CH₃ torsion in (Z)-1,3-pentadiene: the A–E splitting

The CH₃ group of (Z)-1,3-pentadiene (SMILES C=C/C=C\C), with the dihedral C–C–C–C near 180°, turns about its C–C bond. In cm⁻¹, on 2π-periodic functions,

H = −5.54 d²/dφ² + V, V = 258(1 − cos 3φ)/2 + 3(1 − cos 6φ)/2.

V was fitted to MP2/def2-TZVP energies along a relaxed scan, and F = 5.54 comes from the reduced moment of inertia; the rounded numbers define H.

H mixes the waves exp(imφ) only within a class of m modulo 3. Let E_A and E_E be the lowest levels for m ≡ 0 and m ≡ 1, and bound δ = E_E − E_A. All claims are about this model, not about experiment.

Bounds, including derived ones, are rounded outwards (lower ones down, upper ones up). Widths, ratios and the difference of two Ritz values come from the printed numbers.

With c = cos 3φ, V = 132 − 129c − 3c² ≥ 0. The positive function exp(bc) has local energy Hψ/ψ = V + 49.86(bc − b²(1 − c²)). At b = 1.03 that is 79.10353 − 77.6442c + 49.89647c², least at c = 0.778, so by Barta's inequality both levels are at least 48.89.

In plane waves the diagonal is 5.54m² + 130.5, and m is coupled to m ± 3 by −64.5 and to m ± 6 by −0.75. For E_E keep the 3 waves m = −2, 1, 4, whose diagonal entries are 152.66, 136.04, 219.14. The lowest eigenvector of this block is about (0.554, 0.769, 0.320), and gives E_E ≤ 62.8.

Since V ≥ 0 and E_E ≤ 62.8, on the omitted waves H − E_E is at least the diagonal matrix 5.54m² − 62.8, which is 75.7 at m = −5, 208.66 at m = 7, 291.76 at m = −8 and 491.2 at m = 10, and larger beyond. Eliminating them (a Schur complement) therefore takes at most Σₘ H_am H_mb/(5.54m² − 62.8) from the block, as a matrix in a and b. The corners lose 64.5²/75.7 + 0.75²/291.76 = 54.959 at m = −2 and 64.5²/208.66 + 0.75²/491.2 = 19.939 at m = 4; the off-diagonal entries beside them lose 0.639 and 0.232, and the diagonal loses 0.0101 at m = 1. With 38.1 subtracted from its diagonal, the lowered block has the positive pivots 59.60, 26.74, 0.39. So E_E ≥ 38.1.

Keeping more waves of least |m| in each class gives:

waves | E_A | E_E | δ | width/final δ | time
1 | ≤ 130.5 | ≤ 136.1 | no bound | – | 2 ms
3 | [47.8, 60.6] | [38.1, 62.8] | [−23, 15] | 480 | 9 ms
5 | [54.19, 54.47] | [54.17, 54.74] | [−0.30, 0.55] | 11 | 20 ms
7 | [54.2621, 54.2649] | [54.3411, 54.3483] | [0.076, 0.087] | 0.14 | 30 ms
9 | [54.262579, 54.262592] | [54.342337, 54.342379] | [0.079745, 0.079800] | 0.00069 | 50 ms
11 | [54.26258019, 54.26258023] | [54.34234217, 54.34234230] | [0.07976194, 0.07976211] | 2.1×10⁻⁶ | 70 ms

With 1 wave the omitted floor, 49.86 at |m| = 3, is not above the rounded upper bound 130.5, so E_A has no Schur bound. Barta's bound misses E_A by 5.4, or 68 times δ, and the Schur bound overtakes it with 5 waves. The two levels' brackets separate with 7 waves. The difference of two Ritz values is no bound: with 5 waves it is 0.27. For (Z)-1,3-pentadiene the splitting is 2.3912 to 2.3913 GHz, 0.0144 of the free rotor's value 5.54 cm⁻¹.

Changing one thing at a time:

change | waves | E_A | δ | lower end/0.07976194
CD₃ (F = 2.88) | 13 | [39.933, 39.934] | [0.002025, 0.002026] | 0.0254
CT₃ (F = 1.99) | 15 | [33.468, 33.469] | [0.0001419, 0.0001420] | 0.00178
cos 6φ term dropped | 11 | [53.328, 53.329] | [0.0819840, 0.0819842] | 1.03
coefficient 258 lowered to 220 | 11 | [49.904, 49.905] | [0.1404, 0.1405] | 1.76
coefficient 258 raised to 300 | 11 | [58.701, 58.702] | [0.04421, 0.04422] | 0.554

Without the term in cos 6φ H is Mathieu's operator with q = 258/49.86 ≈ 5.17449. The deep-well formula 299.16·√(2/π)·q^(3/4)·exp(−4√q) gives 0.09154, which is 1.12 times the certified 0.0819840.

Gaps and ratios use the printed bounds unless stated. Intermediate decimals and uncertified values are each rounded from full precision. The final splitting is the row with 11 waves.